An off-centre donor in a parabolic dot

The confinement has ω_x = 2, ω_y = 2 and ω_z = 2. In effective atomic units and without spin, H = ½p² + 2x² + 2y² + 2(z − 2)² − 1/r. Enclose E, the lowest level with L_z = m = 1, in the 3D continuum.

Bounds, including intermediate ones, are rounded outwards (lower ones down, upper ones up). Gaps and percentages come from the printed numbers.

Expanded, H = H₀ − 1/r with H₀ = ½p² + 2ρ² + 2z² − 8z + 8, where ρ² = x² + y². Its transverse frequency is 2. Its spectrum in the sector starts at E₀ = 2·2 + 0.5·2 = 5.

Dropping the harmonic terms leaves the Coulomb level n = 2, so E ≥ −1/8. The tangent 2ρ² ≥ 1.9364 − 0.46875/ρ² turns |m| = 1 into 0.25 and n into 1.25, so dropping the well in z, E ≥ 1.6164. Giving 0.105p² to the attraction puts its level n = 2 at −0.125/0.21. Then H₀ − 0.105p² starts at 5·√0.79 ≥ 4.4440. Together, E ≥ 3.8487. From above, the trial function r e^(−λr) with nℓ = 2p has ⟨H⟩ = 0.5λ² − 0.5λ + 8 + 15/λ², and λ = 2.5 gives E ≤ 12.275.

To prove E ≥ ε, show that H − ε has no negative eigenvalue. For a share t of the kinetic energy, write H − ε = [t(p² + λ²)/2 − 1/r] + W. The bracket is diagonal in the Sturmians, which are Coulomb functions with the common exponent λ and ⟨1/r⟩ = 1. Its entries are tλn − 1, with n = radial nodes + ℓ + 1, so only the first few are negative. If W ≥ 0, then W ≥ WP(PWP)⁻¹PW for any projector P (Aronszajn), and with P on a few Sturmians that leaves a finite matrix. For one function φ, with w = ⟨s, Wφ⟩ on each Sturmian s, the determinant changes sign, so that one negative eigenvalue is lifted, if ⟨φ, Wφ⟩ + Σw²/(tλn − 1) < 0. Sturmians left out of a table have w = 0.

Take t = 0.12, λ = 3 and ε = 4.15. Then H₀ − 0.06p² starts at 5·√0.88 ≥ 4.6904. That is at least ε + tλ²/2 = 4.69, so W ≥ 0. For the single Sturmian φ with nℓ = 2p,
  Wφ = [5.28/r − 0.65 + 2ρ² + 2z² − 8z]φ.
The table has each operator's element between s and φ at λ = 1. By scaling, w is their sum with the weights −0.65/3 ≈ −0.21667, 2/3³ ≈ 0.074074, 2/3³ ≈ 0.074074 and −8/3² ≈ −0.88889, plus 5.28 for s = φ.
s (nℓ) | overlap | ρ² | z² | z | w | tλn − 1 | w²/(tλn − 1)
2p | 2 | 12 | 3 | 0 | 5.958 | −0.28 | −126.8
3p | −1 | −18 | −9/2 | 0 | −1.450 | 0.08 | 26.28
3d | 0 | 0 | 0 | 3 | −2.667 | 0.08 | 88.91
4p | 0 | 18√10/5 | 9√10/10 | 0 | 1.054 | 0.44 | 2.525
4d | 0 | 0 | 0 | −√6/2 | 1.089 | 0.44 | 2.695
4f | 0 | −8√15/5 | 8√15/5 | 0 | 0 | 0.44 | 0
5p | 0 | −6√5/5 | −3√5/10 | 0 | −0.2485 | 0.8 | 0.07719
5f | 0 | 2√30/5 | −2√30/5 | 0 | 0 | 0.8 | 0
The last column and ⟨φ, Wφ⟩ = 5.958 add up to −0.35 < 0. That lifts the bracket's only negative entry, so E ≥ 4.15.

Now P takes all Sturmians with n ≤ N. The upper bound is Rayleigh–Ritz's in the same shells, with its own λ, and both are checked in interval arithmetic.
N | functions | λ | t | lower | upper | gap/binding | seconds, given λ
2 | 1 | 3 | 0.12 | 4.15 | 12.3 | 17 | 0.01
3 | 3 | 3 | 0.094 | 4.33 | 8.9 | 9.6 | 0.01
4 | 6 | 3 | 0.081 | 4.42 | 7.0 | 5.4 | 0.01
6 | 15 | 4 | 0.0473 | 4.501 | 5.21 | 1.5 | 0.01
8 | 28 | 4 | 0.0455 | 4.520 | 4.68 | 0.34 | 0.02
11 | 55 | 4 | 0.04513 | 4.52475 | 4.5340 | 0.019 | 0.04
15 | 105 | 5 | 0.03162 | 4.525065 | 4.52522 | 3.3e-4 | 0.1
21 | 210 | 5 | 0.03161 | 4.5251051 | 4.52511216 | 1.5e-5 | 0.4
29 | 406 | 8 | 0.013 | 4.52511207577 | 4.52511207616 | 8.2e-10 | 0.4
The binding energy obeys 0.47488792384 ≤ E₀ − E ≤ 0.47488792423, and relative gaps use its lower end. The earlier lower bounds fall short of the best upper one by 979% (free atom), 613% (tangent), 142% (shared kinetic energy) and 79% (one-function projection). For a host like CdTe (mass 0.1, permittivity 10) the energy unit is 27.2 meV, so this level lies about 12.9 meV below E₀.

Keeping only the lowest angular momenta, at N = 21 and the same λ, with t searched afresh:
max ℓ | its weight in ψ at N = 29 (uncertified) | lower | upper
1 | 0.0761 | 3.97 | 11.9
2 | 0.2149 | 4.23 | 8.6
3 | 0.2722 | 4.36 | 6.7
4 | 0.2187 | 4.45 | 5.6
5 | 0.1279 | 4.502 | 5.02

The best Ritz function's moments (uncertified), with the first trial's in brackets, are ⟨1/r⟩ ≈ 0.481 (1.25), ⟨ρ²⟩ ≈ 0.987 (0.960), ⟨z²⟩ ≈ 4.04 (0.240) and ⟨z⟩ ≈ 1.95 (0).

Varying the offset, which leaves E₀ the same:
offset | binding at least | at most
0.2 | 1.08578 | 1.08579
1.2 | 0.71710 | 0.71711
2 | 0.47488 | 0.47489
2.6 | 0.37278 | 0.37279

The sector's lowest level of H + gz is concave in g, and its slope is the mean ⟨z⟩. So the chords between lower bounds at ±g and E ≤ 4.52511207616 enclose that mean.
g | lower at g | lower at −g | mean ≥ | ≤
2 | 7.89219975667 | 0.11323737380 | 1.68 | 2.21
0.2 | 4.90920385515 | 4.13057747704 | 1.920 | 1.973
0.02 | 4.56399156002 | 4.48612816401 | 1.9439 | 1.9492